Shooting with a truncated series for a quadratic-plus-quartic potential on the line

(a) A particle on the line has H = −d²/dx² + V with V = x⁴/20 + x²/4 (ħ²/2m = 1). E₀ is its lowest energy. Enclose E₀ with a few terms of a Taylor series.
(b) As in (a), with V = x⁴/10 + x²/4.
(c) As in (a), with V = x⁴/2 + x²/4.

(a) The ground state has no node, so work among even states. By symmetry all formulas are written for x > 0.

Solve (H − E)Pφ = 0 by a series P = Σcₙxⁿ with c₀ = 1, and cut it off, leaving (H − E)Pφ = Rφ. If P > 0 and R ≥ 0, Barta's inequality gives E₀ ≥ E. If R ≤ 0 up to a first zero of P, then Pφ cut off there is a trial state, and E₀ ≤ E.

With E = 1/2 and φ = e^(−x²/4), n(n − 1)cₙ = (n − 2)cₙ₋₂ + (1/20)cₙ₋₆. So c₂ = 0/2 = 0 and c₄ = 0/12 = 0. Stopping there,
  P = 1 > 0
  R = x⁴/20 ≥ 0
so E₀ ≥ 1/2 = 0.5.

With E = 7/10 and φ = e^(−x²/4), n(n − 1)cₙ = (n − 11/5)cₙ₋₂ + (1/20)cₙ₋₆. So c₂ = (−1/5)/2 = −1/10 and c₄ = (−9/50)/12 = −3/200. Stopping there,
  P(3) = 1 − 9/10 − 243/200 < 0
  −R = 3x⁸/4000 + x⁶/200 + 7x⁴/1000 ≥ 0 up to x = 3
so E₀ ≤ 7/10 = 0.7.

So 0.500 ≤ E₀ ≤ 0.700, a gap of 33% of the zero-point energy. Numerically (uncertified) E₀ ≈ 0.6024. On the same scale the lower bound misses it by 17%, and the upper by 16%.

(b) With E = 3/5 and φ = e^(−x²/2), n(n − 1)cₙ = (2n − 18/5)cₙ₋₂ − (3/4)cₙ₋₄ + (1/10)cₙ₋₆. So c₂ = (2/5)/2 = 1/5 and c₄ = (22/25 − 3/4)/12 = 13/1200. Stopping there,
  P = 13x⁴/1200 + x²/5 + 1 > 0
  R = 13x⁸/12000 + 19x⁶/1600 + 41x⁴/1000 ≥ 0
so E₀ ≥ 3/5 = 0.6.

With E = 3/4 and φ = e^(−x²/2), n(n − 1)cₙ = (2n − 15/4)cₙ₋₂ − (3/4)cₙ₋₄ + (1/10)cₙ₋₆. So c₂ = (1/4)/2 = 1/8 and c₄ = (17/32 − 3/4)/12 = −7/384. Stopping there,
  P(4) = 1 + 2 − 14/3 < 0
  −R = 7x⁸/3840 − 67x⁶/2560 + 369x⁴/2560 = (7/3840)x⁴(x² − 201/28)² + 7197x⁴/143360 ≥ 0 up to x = 4
so E₀ ≤ 3/4 = 0.75.

So 0.600 ≤ E₀ ≤ 0.750, a gap of 22% of the zero-point energy. Numerically (uncertified) E₀ ≈ 0.6688. On the same scale the lower bound misses it by 10%, and the upper by 12%.

(c) With E = 4/5 and φ = e^(−3x²/4), n(n − 1)cₙ = (3n − 53/10)cₙ₋₂ − 2cₙ₋₄ + (1/2)cₙ₋₆. So c₂ = (7/10)/2 = 7/20 and c₄ = (469/200 − 2)/12 = 23/800. Stopping there,
  P = 23x⁴/800 + 7x²/20 + 1 > 0
  R = 23x⁸/1600 + 47x⁶/400 + 1321x⁴/8000 ≥ 0
so E₀ ≥ 4/5 = 0.8.

With E = 1 and φ = e^(−3x²/4), n(n − 1)cₙ = (3n − 11/2)cₙ₋₂ − 2cₙ₋₄ + (1/2)cₙ₋₆. So c₂ = (1/2)/2 = 1/4, c₄ = (13/8 − 2)/12 = −1/32 and c₆ = (−25/64 − 1/2 + 1/2)/30 = −5/384. Stopping there,
  P(3) = 1 + 9/4 − 81/32 − 1215/128 < 0
  −R = 5x¹⁰/768 − x⁸/96 + 41x⁶/768 = (5/768)x⁶(x² − 4/5)² + 63x⁶/1280 ≥ 0 up to x = 3
so E₀ ≤ 1.

So 0.800 ≤ E₀ ≤ 1.000, a gap of 21% of the zero-point energy. Numerically (uncertified) E₀ ≈ 0.9516. On the same scale the lower bound misses it by 16%, and the upper by 5.1%.